Intermediate Hamiltonians for the Yukawa (Debye–Hückel) potential

In the continuum in three dimensions, H = −½∇² + V(r) in atomic units, with V(r) = −e^(−0.05r)/r. Bound the lowest level E with ℓ = 2, by splitting off a solvable Coulomb Hamiltonian H₀ and projecting the rest on N functions. Errors, in brackets, are relative to the binding energy.

Bounds are rounded outwards (lower ones down, upper ones up), and the Sturmians' κ and Z in the safe direction. Errors come from the printed numbers.

Write H = H₀ + W with W > 0. By Cauchy–Schwarz, W ≥ Σ|i⟩(B⁻¹)ᵢⱼ⟨j| for any N functions, where Bᵢⱼ = ⟨i|1/W|j⟩. Bazley takes H₀'s lowest eigenstates, so the levels are bounded below by those of an N×N matrix, but capped at the first level of H₀ that is left out. Ritz's upper bound uses ⟨i|W|j⟩ in place of B⁻¹. Integrals and eigenvalues are enclosed in interval arithmetic, and errors are measured from the middle of a validated node count's interval. The tables give that matrix's lowest eigenvalue, the cap, and the resulting bounds.

For ℓ = 2, −0.016915571 < E < −0.016915570, and the next level is between −0.001581 and −0.001580. The base potential −1/r leaves W = 1/r − e^(−0.05r)/r. H₀'s levels begin −1/18, −1/32 and −0.02, and its first two reduced radial functions are r³e^(−r/3) and (1 − r/12)r³e^(−r/4). In the first, ⟨1/W⟩ ≈ 25.77065, whose inverse 0.0388038 replaces ⟨W⟩ ≈ 0.0391154. For N = 2, with normalized functions, B ≈ [[25.77065, −2.070107], [−2.070107, 32.54019]] and B⁻¹ ≈ [[0.03900315, 0.002481261], [0.002481261, 0.03088908]].
N | matrix's lowest | cap | lower | Ritz | lower, next level
1 | −0.016752 | −1/32 | −0.0313 (85%) | −0.01644 (2.8%) | −0.0313 (1880%)
2 | −0.01692411 | −0.02 | −0.0200 (18%) | −0.016878 (0.22%) | −0.0200 (1170%)
3 | −0.01692557 | −1/72 | −0.0169256 (0.059%) | −0.016896 (0.12%) | −0.0139 (779%)
4 | −0.01692512 | −1/98 | −0.0169252 (0.057%) | −0.016901 (0.086%) | −0.01021 (546%)
6 | −0.01692436 | −1/162 | −0.0169244 (0.052%) | −0.0169057 (0.058%) | −0.00618 (291%)
The cap sets the lower bound on E at N = 1 and 2.

Bound Coulomb states are not complete, but the Sturmians Sₙ, which are r³ e^(−κr) times Laguerre polynomials orthonormal in the weight 1/r, are. With a base −Z/r, they make H₀ + ½κ² diagonal, with entries κ(n + 3) − Z for n = 0, 1, …. Projecting W on Sₙ/r then proves E ≥ −½κ² if that diagonal plus B⁻¹ is positive, and no omitted entry is negative. Any Z ≥ 1 keeps W positive, and Z is taken about as large as the omitted entries allow. The Ritz column uses its own κ, at which −½κ² is its result. For N = 1, κ = 0.25 and Z = 1 give the entries −0.25 and 0, and B⁻¹ ≈ 0.392227 lifts the first to 0.14. For N = 2, κ = 0.2 and Z = 1 give the entries −0.4, −0.2 and 0. Then B ≈ [[2.16162, 0.628740], [0.628740, 2.18077]], and the sum [[0.104962, −0.145586], [−0.145586, 0.300528]] has determinant 0.010.
N | κ | Z | lower | Sturmian Ritz | time
1 | 0.25 | 1 | −0.0313 (85%) | none found | 40 ms
2 | 0.2 | 1 | −0.0200 (18%) | −0.0134 (21%) | 0.1 s
3 | 0.18459 | 1.1 | −0.01704 (0.74%) | −0.01607 (5.0%) | 0.2 s
4 | 0.18405 | 1.28 | −0.016938 (0.13%) | −0.01670 (1.3%) | 0.3 s
6 | 0.1839359 | 1.65 | −0.01691621 (0.0038%) | −0.016903 (0.074%) | 0.6 s
From below, six Sturmians beat the best result with six bound states.